Sum-rule bounds on the Van Vleck susceptibility of FSN

FSN lies in the yz plane, with z pointing from S to N and F on the +y side. It has F–S = 1.69 Å, S–N = 1.46 Å and ∠FSN = 117°. Ĥ is the Coulomb Hamiltonian of 8 electrons (24 more are frozen) in 8 orbitals: 11a′² 12a′² 3a″² 13a′² of Hartree–Fock (RHF) in aug-cc-pVDZ, and the 4 virtual combinations spanning their coupled response to a magnetic field along z. Its rounded integrals define a finite-basis problem, not the continuum one. Energies are in Eh, with totals counted from E(RHF) = −551.344 Eh. The Fock levels are 11a′ −0.666 (52% on F), 12a′ −0.558 (51% on N), 3a″ −0.520 (52% on S), 13a′ −0.469 (66% on N), v₁ 0.046 (63% on N), v₂ 0.427, v₃ 0.614 and v₄ 1.360. Percentages are uncertified weights of orbitals on atoms and, below, of vectors in excitations i → a of the RHF determinant (only the largest are listed).

ψ is the lowest of 900 ¹A′ states (in Cs). An excited state n, at ω above it, has strength s = |⟨n|L_z|ψ⟩|², with the electrons' angular momentum taken about the centre of nuclear charge. Bound ξ_zz = ½Σs/ω in atomic units, from the sums m_k = Σsωᵏ, which are expectation values in ψ, and a sharp floor under ω. Bounds are rounded outwards. Widths are taken from the printed bounds; other table entries, intermediate steps and diagnostics use unrounded values.

L_z takes ψ into 864 excited ¹A″ states, as 35% 11a′ → v₄, 20% 13a′ → v₁ and 17% 3a″ → v₂. The lowest (95% 13a′ → v₁) has ω ≥ Δ = 0.154. Both ψ and Δ come from an untimed diagonalization, and are then verified. The sums are m₀ = 7.52286, m₁ = 7.74594, m₂ = 10.6746 and m₃ = 16.3561. Putting every ω at Δ gives Unsöld's ξ_zz ≤ ½m₀/Δ = 3.7614/0.154 ≈ 24.5. The mean is a₁ = m₁/m₀ = 1.0297, so by convexity ξ_zz ≥ 3.7614/1.0297 ≈ 3.65. With the variance b₁² = m₂/m₀ − a₁² ≈ 0.3588, the worst case is a 2×2 matrix with elements a₁, b₁ and a* that has one level at Δ. That needs a* = 0.154 + 0.3588/(1.0297 − 0.154) ≈ 0.5637, so ξ_zz ≤ 3.7614/(1.0297 − 0.3588/0.5637) ≈ 9.57. From m₃ the true element is a₂ ≈ 0.9581, and 3.7614/(1.0297 − 0.3588/0.9581) ≈ 5.74 is a lower bound again. In general the sums through m_2k fix k Lanczos steps, and ξ_zz = ½m₀/(a₁ − b₁²/(a₂ − b₂²/…)). As the derivatives of 1/ω alternate in sign, this is too low when cut off after a_k (Gauss), and too high when closed by the a* that puts a pole at Δ (Radau):
k | a_k | b_k | a* | ξ_zz ≥ | ≤ | width/middle
1 | 1.030 | 0.5990 | 0.5637 | 3.65 | 9.57 | 90%
2 | 0.9581 | 0.4423 | 0.6501 | 5.74 | 7.78 | 30%
3 | 0.8859 | 0.5593 | 1.481 | 6.92 | 7.64 | 9.9%
4 | 1.954 | 0.7401 | 1.313 | 7.39 | 7.60 | 2.8%
5 | 2.491 | 1.251 | 1.482 | 7.483 | 7.573 | 1.2%
6 | 2.178 | 1.142 | 2.027 | 7.529 | 7.567 | 0.50%
7 | 3.248 | 1.409 | 1.781 | 7.546 | 7.563 | 0.23%
8 | 3.138 | 1.555 | 1.936 | 7.5533 | 7.5613 | 0.11%
9 | 3.641 | 1.835 | 2.129 | 7.5560 | 7.5603 | 0.057%

The 9 steps take 8 ms. At k = 2, Gauss puts the rounded strengths 3.537 at 0.394 and 3.986 at 1.594, and Radau 1.556 at 0.154, 2.877 at 0.794 and 3.090 at 1.690. The uncertified spectrum's main lines are 1.39 at 0.155 (95% 13a′ → v₁), 1.11 at 0.683 (93% 3a″ → v₂) and 1.50 at 1.670 (64% 11a′ → v₄). Radau's pole at Δ gives 65% of its bound, and the real level 60% of ξ_zz. The upper side has 11% of the unrounded slack.

For comparison, coupled Hartree–Fock with all electrons and all of aug-cc-pVDZ gives ξ_zz = 14.8 (uncertified).